An electron in a layer with a Coulomb-like wall potential and an electric field: hypervirial bounds

In effective atomic units, H = −½ d²/dz² − 0.5/z + 0.01z acts in the 1D continuum region 0 < z < 10, with ψ = 0 on both walls. The electric force is 0.01, towards the left wall. Use moments of the density to locate E, the second level, and its force on the wall at z = R = 10, meaning −∂E/∂R at fixed potential.

Bounds, including intermediate ones, are rounded outwards (lower ones down, upper ones up). Gaps come from the printed numbers.

With z = 10x and e = 200E, u = ψ obeys −u″ + Qu = eu, where Q = −10/x + 20x. Let ∫u² dx = 1 and w = u′(1)². For g(0) = 0, the commutator with g∂ + ∂g gives ⟨Dg⟩ = g(1)w, where Dg = ½g‴ + 2(e − Q)g′ − Q′g. So
  g = x: w = 2e + 10⟨1/x⟩ − 60⟨x⟩
  g = x²: w = 4e⟨x⟩ + 30 − 100⟨x²⟩
  g = x³: w = 6e⟨x²⟩ + 3 + 50⟨x⟩ − 140⟨x³⟩
  g = x⁴: w = 8e⟨x³⟩ + 12⟨x⟩ + 70⟨x²⟩ − 180⟨x⁴⟩
  g = x⁵: w = 10e⟨x⁴⟩ + 30⟨x²⟩ + 90⟨x³⟩ − 220⟨x⁵⟩
  g = x⁶: w = 12e⟨x⁵⟩ + 60⟨x³⟩ + 110⟨x⁴⟩ − 260⟨x⁶⟩
  g = x⁷: w = 14e⟨x⁶⟩ + 105⟨x⁴⟩ + 130⟨x⁵⟩ − 300⟨x⁷⟩
  g = x⁸: w = 16e⟨x⁷⟩ + 168⟨x⁵⟩ + 150⟨x⁶⟩ − 340⟨x⁸⟩
If Dg > 0 inside and g(1) ≤ 0, the two sides have opposite signs, so no level has that e. Dg is linear in e, so checking two energies excludes all between. The windows below are placed knowing the levels, from local-energy bounds.

g = −8x² + 82x³ − 359x⁴ + 904x⁵ − 1443x⁶ + 1494x⁷ − 976x⁸ + 366x⁹ − 60x¹⁰ has g(1) = 0 and
  x·Dg = e(−32x² + 492x³ − 2872x⁴ + 9040x⁵ − 17316x⁶ + 20916x⁷ − 15616x⁸ + 6588x⁹ − 1200x¹⁰) + 6x − 208x² + 2790x³ − 16700x⁴ + 62760x⁵ − 168628x⁶ + 321012x⁷ − 407580x⁸ + 320440x⁹ − 139080x¹⁰ + 25200x¹¹.
At e = −10 that is 6x + 112x² − 2130x³ + 12020x⁴ − 27640x⁵ + 4532x⁶ + 111852x⁷ − 251420x⁸ + 254560x⁹ − 127080x¹⁰ + 25200x¹¹, which stays above 0.36x on 0 < x < 1, coming closest near x = 0.48.
At e = −3 that is 6x − 112x² + 1314x³ − 8084x⁴ + 35640x⁵ − 116680x⁶ + 258264x⁷ − 360732x⁸ + 300676x⁹ − 135480x¹⁰ + 25200x¹¹, which stays above 0.15x on 0 < x < 1, coming closest near x = 0.67.
This excludes −10 ≤ e ≤ −3.

g = 2x − 82x² + 623x³ − 1980x⁴ + 3285x⁵ − 3020x⁶ + 1465x⁷ − 293x⁸ has g(1) = 0 and
  x·Dg = e(4x − 328x² + 3738x³ − 15840x⁴ + 32850x⁵ − 36240x⁶ + 20510x⁷ − 4688x⁸) + 20 − 591x + 7270x² − 31850x³ + 27230x⁴ + 178025x⁵ − 581474x⁶ + 741250x⁷ − 439500x⁸ + 99620x⁹.
At e = 1 that is 20 − 587x + 6942x² − 28112x³ + 11390x⁴ + 210875x⁵ − 617714x⁶ + 761760x⁷ − 444188x⁸ + 99620x⁹, which stays above 0.15 on 0 < x < 1, coming closest near x = 0.37.
At e = 7 that is 20 − 563x + 4974x² − 5684x³ − 83650x⁴ + 407975x⁵ − 835154x⁶ + 884820x⁷ − 472316x⁸ + 99620x⁹, which stays above 1.5 on 0 < x < 1, coming closest near x = 0.07.
This excludes 1 ≤ e ≤ 7.

g = −7x² + 94x³ − 489x⁴ + 1303x⁵ − 1954x⁶ + 1673x⁷ − 766x⁸ + 146x⁹ has g(1) = 0 and
  x·Dg = e(−28x² + 564x³ − 3912x⁴ + 13030x⁵ − 23448x⁶ + 23422x⁷ − 12256x⁸ + 2628x⁹) + 72x − 1168x² + 5560x³ − 13130x⁴ + 48745x⁵ − 197858x⁶ + 429932x⁷ − 477080x⁸ + 260440x⁹ − 55480x¹⁰.
At e = 32 that is 72x − 2064x² + 23608x³ − 138314x⁴ + 465705x⁵ − 948194x⁶ + 1179436x⁷ − 869272x⁸ + 344536x⁹ − 55480x¹⁰, which stays above 0.38x on 0 < x < 1, coming closest near x = 0.71.
At e = 36 that is 72x − 2176x² + 25864x³ − 153962x⁴ + 517825x⁵ − 1041986x⁶ + 1273124x⁷ − 918296x⁸ + 355048x⁹ − 55480x¹⁰, which stays above 0.56x on 0 < x < 1, coming closest near x = 0.36.
This excludes 32 ≤ e ≤ 36.

Local-energy bounds show that the second level is the only one between e = 7 and 32, with the next Δ ≈ 45.4 higher. For each degree of g, linear programs extend chains of excluded windows inwards from those two values until the steps become small, each aimed part of the way to the known level and checked exactly. On what is left, any g with g(1) = 1 puts w between the extremes of Dg.
degree | new windows | e ≥ | e ≤ | gap/Δ | w ≥ | w ≤ | seconds
4 | 0 | 7 | 32 | 0.55 | – | – | 0.05
6 | 0 | 7 | 32 | 0.55 | – | – | 0.07
8 | 5 | 12 | 32 | 0.44 | 24 | 64 | 0.2
10 | 6 | 14.1 | 22.9 | 0.19 | 27 | 45 | 0.3
12 | 28 | 17.3 | 19.1 | 0.040 | 33.2 | 36.8 | 0.9
14 | 9 | 17.3 | 18.7 | 0.031 | 33.3 | 35.9 | 0.5
16 | 11 | 17.45 | 18.43 | 0.022 | 33.5 | 35.5 | 0.7
The best of these give 0.0872 ≤ E ≤ 0.0922, and the force w/(2R³) = w/2000 lies between 0.0167 and 0.0178.

The eigenfunction has e ≈ 17.95, ⟨1/x⟩ ≈ 3.100, ⟨x⟩ ≈ 0.5402 and ⟨x²⟩ ≈ 0.3430 (uncertified), so the first relation reads w ≈ 35.90 + 31.00 − 32.41 ≈ 34.5.